Casimir inequalities for a spin-½ Heisenberg strip with three sites, one triangle and three squares per cell

Each cell n ∈ ℤ has spins aₙ, bₙ and cₙ of length ½ (ħ = 1), and

H = Σₙ [3 (aₙ·bₙ + aₙ·aₙ₊₁ + bₙ·cₙ + cₙ·bₙ₊₁ + cₙ·aₙ₊₂) − 4 aₙ·cₙ].

Bound the ground-state energy per cell, e, in exact rationals by adding angular momenta.

Bounds and percentage ranges are rounded outwards (lower ends down, upper ends up), but a fraction's decimal after ≈ is rounded to the nearest. The gap and percentages come from the printed bounds.

Averaged over n, let x = ⟨aₙ·bₙ⟩, y = ⟨aₙ·cₙ⟩, z = ⟨aₙ·aₙ₊₁⟩, u = ⟨bₙ·cₙ⟩, v = ⟨cₙ·bₙ₊₁⟩ and w = ⟨cₙ·aₙ₊₂⟩, so that e = 3x − 4y + 3z + 3u + 3v + 3w. A block here is two groups of spins, with one coupling inside each and one between them. The pairs in a group of total length A add up to [A(A + 1) − Σs(s + 1)]/2, and groups of lengths A ≥ B have a scalar product in [−B(A + 1), AB]. A block's lowest level is a linear inequality on the means, and a linear program combines these.

Single bonds give x ≥ −3/4, y ≤ 1/4, z ≥ −3/4, u ≥ −3/4, v ≥ −3/4 and w ≥ −3/4, so e ≥ −9/4 − 1 − 9/4 − 9/4 − 9/4 − 9/4 = −49/4 = −12.25.

Blocks of three spins:
- b₁·(a₁ + c₁) ≥ −½×(1 + 1), so x + u ≥ −1 (the last optimum had −3/2).
- a₂·(a₁ + a₃) ≥ −½×(1 + 1), so z ≥ −1/2 (was −3/4).
- c₁·(b₂ + a₃) ≥ −½×(1 + 1), so v + w ≥ −1 (was −3/2).
Then e = 3(x + u) − 4y + 3z + 3(v + w) ≥ −3 − 1 − 3/2 − 3 = −17/2 = −8.5. An optimal point is x = −1/2, y = 1/4, z = −1/2, u = −1/2, v = −1/2, w = −1/2.

Blocks of four spins:
- a₂·(a₁ + b₂ + a₃) ≥ −½×(3/2 + 1), so x + 2z ≥ −5/4 (was −3/2).
- a₃·(c₁ + a₂ + b₃) ≥ −½×(3/2 + 1), so x + z + w ≥ −5/4 (was −3/2).
- b₂·(c₁ + a₂ + c₂) ≥ −½×(3/2 + 1), so x + u + v ≥ −5/4 (was −3/2).
- c₁·(b₁ + b₂ + a₃) ≥ −½×(3/2 + 1), so u + v + w ≥ −5/4 (was −3/2).
Then e = (x + 2z) + (x + z + w) + (x + u + v) − 4y + 2(u + v + w) ≥ −5/4 − 5/4 − 5/4 − 1 − 5/2 = −29/4 = −7.25. An optimal point is x = −5/12, y = 1/4, z = −5/12, u = −7/12, v = −1/4, w = −5/12.

Blocks of five spins:
- a₃·(c₁ + a₂ + b₃ + a₄) ≥ −½×(2 + 1), so x + 2z + w ≥ −3/2 (was −5/3).
Then e = (3/2)(x + 2z + w) + (3/2)(x + u + v) − 4y + (3/2)(u + v + w) ≥ −9/4 − 15/8 − 1 − 15/8 = −7. An optimal point is x = −1/2, y = 1/4, z = −1/4, u = −1/2, v = −1/4, w = −1/2. Such blocks of six gain nothing in x, y, z, u, v and w alone.

Bring in the uncoupled p = ⟨cₙ·aₙ₊₁⟩ and q = ⟨cₙ·cₙ₊₁⟩, which must cancel in the end:
- With c₁ + a₂ + c₂ of length ½ or 3/2, 3 b₂·(c₁ + a₂ + c₂) + c₁·a₂ + c₁·c₂ + a₂·c₂ is at least −9/4 − 3/4 = −3 or −15/4 + 3/4 = −3, so 3x + y + 3u + 3v + p + q ≥ −3.
- With c₂ + a₃ of length 0 or 1, 2 (c₂ + a₃)·(c₁ + b₃ + a₄) + 5 c₂·a₃ is at least 0 − 15/4 = −15/4 or −5 + 5/4 = −15/4, so 2x + 2z + 2v + 4w + 5p + 2q ≥ −15/4.
- With c₁ + a₂ + a₃ of length ½ or 3/2, −3 c₂·(c₁ + a₂ + a₃) + c₁·a₂ + c₁·a₃ + a₂·a₃ is at least −3/4 − 3/4 = −3/2 or −9/4 + 3/4 = −3/2, so −3y + z + w − 2p − 3q ≥ −3/2.
- With a₁ + a₂ of length 0 or 1, −2 c₁·(a₁ + a₂) + a₁·a₂ is at least 0 − 3/4 = −3/4 or −1 + 1/4 = −3/4, so −2y + z − 2p ≥ −3/4.
- (c₁ + a₂ + a₃)² ≥ 3/4 (spin ½ or more) puts its three pairs' sum at or above (3/4 − 3×3/4)/2, so z + w + p ≥ −3/4.
- c₁·(b₁ + a₃) ≥ −½×(1 + 1), so u + w ≥ −1.
Then e = (9/11)(3x + y + 3u + 3v + p + q) + (3/11)(2x + 2z + 2v + 4w + 5p + 2q) − (14/11)y + (5/11)(−3y + z + w − 2p − 3q) + (12/11)(−2y + z − 2p) + (10/11)(z + w + p) + (6/11)(u + w) ≥ −27/11 − 45/44 − 7/22 − 15/22 − 9/11 − 15/22 − 6/11 = −287/44 ≈ −6.5227. An optimal point is x = −21/44, y = 1/4, z = −31/132, u = −21/44, v = −17/132, w = −23/44, p = 1/132, q = −1/132.

All two-group blocks of up to six among nine consecutive spins (ordered a₁, b₁, c₁, a₂, …), with 24 unknowns, give e ≥ −6.1321 from 17 inequalities, a separate certificate that is not printed. The uncoupled p and q were picked with hindsight, by trying subsets of the means in this program's certificate.

From above, take products of blocks in which two groups at full length are coupled to their least total spin. The projection theorem gives the moments, and a bond between blocks has their product. Periods of 1, 2 and 3 cells were searched.
- Single spins, repeated every three cells: point a₁, c₁, b₂, b₃ up and b₁, a₂, c₂, a₃, c₃ down. Then x = −1/4, y = 1/4, z = (−2×1/4 + 1/4)/3 = −1/12, u = −1/4, v = (2×1/4 − 1/4)/3 = 1/12 and w = (−2×1/4 + 1/4)/3 = −1/12, so e ≤ −11/4 = −2.75.
- Pairs, repeated every two cells: couple a₁ with a₂ to a singlet, so that ⟨a₁·a₂⟩ = −3/4; likewise b₁ with c₁; likewise b₂ with c₂. Then x = 0, y = 0, z = (−3/4 + 0)/2 = −3/8, u = −3/4, v = 0 and w = 0, so e ≤ −27/8 = −3.375.
- Up to four spins, repeated every three cells: couple a₁ + c₁ (spin 1) with b₁ to total spin ½, pointing up, so that, for example, ⟨a₁·b₁⟩ = −1/2, ⟨aᶻ₁⟩ = 1/3 and ⟨bᶻ₁⟩ = −1/6; likewise a₂ + c₂ with b₂, pointing down; likewise a₃ + c₃ with b₃, pointing up. Then x = −1/2, y = 1/4, z = (−2×1/9 + 1/9)/3 = −1/27, u = −1/2, v = (2×1/18 − 1/18)/3 = 1/54 and w = (1/9 − 2×1/9)/3 = −1/27, so e ≤ −25/6 ≈ −4.1667.

Numerically, locally translation-invariant density matrices on 11 spins certify e ≥ −5.356 (1 s for the best cluster tried), and a matrix-product state of bond dimension 32 certifies e ≤ −5.114 (2 s). The gap between the rational bounds −6.1321 (from all two-group blocks) and −25/6 is 1.965, about 38% of |e| ≈ 5.114. By the numerical bounds, the rational lower bound's own error is 39 to 52% of that gap.

The matrix-product state has x = −0.452, y = 0.204, z = −0.085, u = −0.411, v = −0.138, w = −0.347, p = 0.041 and q = 0.011 (uncertified). Its excess over −287/44 is the sum of each inequality's slack times its multiplier:

inequality | slack | multiplier | product
3x + y + 3u + 3v + p + q ≥ −3 | 0.253 | 9/11 | 0.207
2x + 2z + 2v + 4w + 5p + 2q ≥ −15/4 | 1.239 | 3/11 | 0.338
y ≤ 1/4 | 0.046 | 14/11 | 0.059
−3y + z + w − 2p − 3q ≥ −3/2 | 0.341 | 5/11 | 0.155
−2y + z − 2p ≥ −3/4 | 0.175 | 12/11 | 0.191
z + w + p ≥ −3/4 | 0.359 | 10/11 | 0.326
u + w ≥ −1 | 0.242 | 6/11 | 0.132

These products, from the rounded means, add up to 1.408.